Ground-state phase diagram of the Ising model on the rhombohedral lattice of chains

The infinite rhombohedral lattice of chains consists of the integer points (x, y, z) with x − y ≡ z mod 3, with metric R² = 10x² + 10xy + 10y² + z². Each site has a spin σ = ±1, and H = Σ J σᵢσⱼ, counting each pair once, with couplings labelled by symmetry class.

class | R² | example | pairs per site
1 | 9 | (0,0,0) to (0,0,3) | 1
2 | 11 | (0,0,0) to (1,0,1) | 3
3 | 14 | (0,0,0) to (0,1,2) | 3
4 | 26 | (0,0,0) to (1,0,4) | 3

Bound the ground-state energy per site, E₀, for all real J₁, J₂, J₃ and J₄.

With spatial averages C = ⟨σᵢσⱼ⟩, the energy per site is E = J₁C₁ + 3J₂C₂ + 3J₃C₃ + 3J₄C₄. An inequality that holds in every state of a small cluster can be averaged over all the cluster's symmetry images. That makes it a linear constraint on these moments in any configuration, periodic or not. Below, a, b, c, … are the values on a cluster's sites, in order, and brackets give the classes of their pairs.

On the triangle a (0,0,−3), b (0,0,0), c (1,0,1) [ab in class 1; bc in 2; ac in 4], ⟨(a−b+c)²⟩ = 3 − 2C₁ − 2C₂ + 2C₄ ≥ 1, as the sum is odd, so L₁ = 1 − C₁ − C₂ + C₄ ≥ 0.
On the triangle a (0,0,0), b (1,0,1), c (0,0,3) [ac in 1; ab in 2; bc in 3], (a+b−c)² ≥ 1 gives L₂ = 1 − C₁ + C₂ − C₃ ≥ 0.
On the sites of L₁, (b+c−a)² ≥ 1 gives L₃ = 1 − C₁ + C₂ − C₄ ≥ 0.
On (0,0,0), (1,0,1), (0,1,2) [ab, bc in 2; ac in 3], (a−b+c)² ≥ 1 gives L₄ = 1 − 2C₂ + C₃ ≥ 0.
On (1,0,−2), (0,0,0), (0,1,2) [ab, bc in 3; ac in 4], (a−b+c)² ≥ 1 gives L₅ = 1 − 2C₃ + C₄ ≥ 0.
On the sites of L₅, (a+b+c)² ≥ 1 gives L₆ = 1 + 2C₃ + C₄ ≥ 0.
On the sites of L₄, (a+b+c)² ≥ 1 gives L₇ = 1 + 2C₂ + C₃ ≥ 0.
On the sites of L₂, (a−b+c)² ≥ 1 gives L₈ = 1 + C₁ − C₂ − C₃ ≥ 0.
On the sites of L₁, (a+b−c)² ≥ 1 gives L₉ = 1 + C₁ − C₂ − C₄ ≥ 0.
On the sites of L₁, (a+b+c)² ≥ 1 gives L₁₀ = 1 + C₁ + C₂ + C₄ ≥ 0.
On a (0,1,−1), b (0,0,0), c (1,0,1), d (0,1,2), e (0,0,3) [ad, be in 1; ab, bc, cd, de in 2; ac, bd, ce in 3; ae in 4], ⟨(a−b+c−d+e)²⟩ = 5 − 4C₁ − 8C₂ + 6C₃ + 2C₄ ≥ 1, so L₁₁ = 2 − 2C₁ − 4C₂ + 3C₃ + C₄ ≥ 0.
On the sites of L₁₁, ⟨(a+b+c+d+e)²⟩ = 5 + 4C₁ + 8C₂ + 6C₃ + 2C₄ ≥ 1, so L₁₂ = 2 + 2C₁ + 4C₂ + 3C₃ + C₄ ≥ 0.

These enclose a polytope with 7 vertices. As E is linear, its least value at a vertex bounds E₀ from below.

vertex | k with Lₖ = 0 | C₁ | C₂ | C₃ | C₄ | E
I | 1, 2, 3, 4, 5, 8, 9, 11 | 1 | 1 | 1 | 1 | J₁ + 3J₂ + 3J₃ + 3J₄
II | 1, 2, 3, 6, 7, 11 | 1 | −1/3 | −1/3 | −1/3 | J₁ − J₂ − J₃ − J₄
III | 4, 6, 8, 9, 10, 12 | −1 | 1/3 | −1/3 | −1/3 | J₂ − J₁ − J₃ − J₄
IV | 2, 3, 5, 7, 8, 9, 10, 12 | −1 | −1 | 1 | 1 | 3J₃ + 3J₄ − J₁ − 3J₂
V | 3, 4, 6, 7, 9, 11, 12 | 0 | 0 | −1 | 1 | 3J₄ − 3J₃
VI | 1, 2, 5, 6, 7, 10, 12 | 1/2 | −1/2 | 0 | −1 | (J₁ − 3J₂ − 6J₄)/2
VII | 1, 4, 5, 6, 8, 10, 11 | −1/2 | 1/2 | 0 | −1 | (3J₂ − J₁ − 6J₄)/2

Periodic structures realize these:
I: σ = +1 everywhere.
II: σ = −1 only where y ≡ 0 mod 2 (2-site cell).
III: σ = −1 only where x + z ≡ 0 mod 2 (2-site cell).
IV: σ = −1 only where z ≡ 0 mod 2 (2-site cell).
V: σ = −1 only where z ≡ 0, 1 mod 4 (4-site cell).
VI: σ = −1 only where z ≡ 0, 1, 3, 6 mod 8 (8-site cell).
VII: σ = −1 only where z ≡ 0, 1, 2, 3 mod 8 (8-site cell).

As all 7 are realized, the bound is always exact. A realized vertex is a ground state wherever no adjacent vertex (in brackets) is lower, for example:
V: J₁ + 3J₂ + 6J₃ ≥ 0 (I), J₁ + 2J₃ ≥ J₂ + 4J₄ (II), J₂ + 2J₃ ≥ J₁ + 4J₄ (III), 6J₃ ≥ J₁ + 3J₂ (IV), J₁ + 6J₃ ≥ 3J₂ + 12J₄ (VI), 3J₂ + 6J₃ ≥ J₁ + 12J₄ (VII).
VI: J₁ + 9J₂ + 6J₃ + 12J₄ ≥ 0 (I), J₁ + J₂ + 4J₄ ≥ 2J₃ (II), 5J₂ + 4J₄ ≥ 3J₁ + 2J₃ (III), 2J₃ + 4J₄ ≥ J₁ + J₂ (IV), 3J₂ + 12J₄ ≥ J₁ + 6J₃ (V), 3J₂ ≥ J₁ (VII).
VII: J₁ + J₂ + 2J₃ + 4J₄ ≥ 0 (I), 3J₁ + 4J₄ ≥ 5J₂ + 2J₃ (II), 4J₄ ≥ J₁ + J₂ + 2J₃ (III), 6J₃ + 12J₄ ≥ J₁ + 9J₂ (IV), J₁ + 12J₄ ≥ 3J₂ + 6J₃ (V), J₁ ≥ 3J₂ (VI).

The last table starts from the box in which each moment has its own range, and admits the Lₖ by cluster size. It counts the region's vertices and those that a structure realizes. The searches whose results were kept took 0.9 s.

inequalities | vertices | realized | relative volume
none | 16 | 2 | 12.0
up to 3 sites | 9 | 7 | 1.20
up to 5 sites | 7 | 7 | 1.00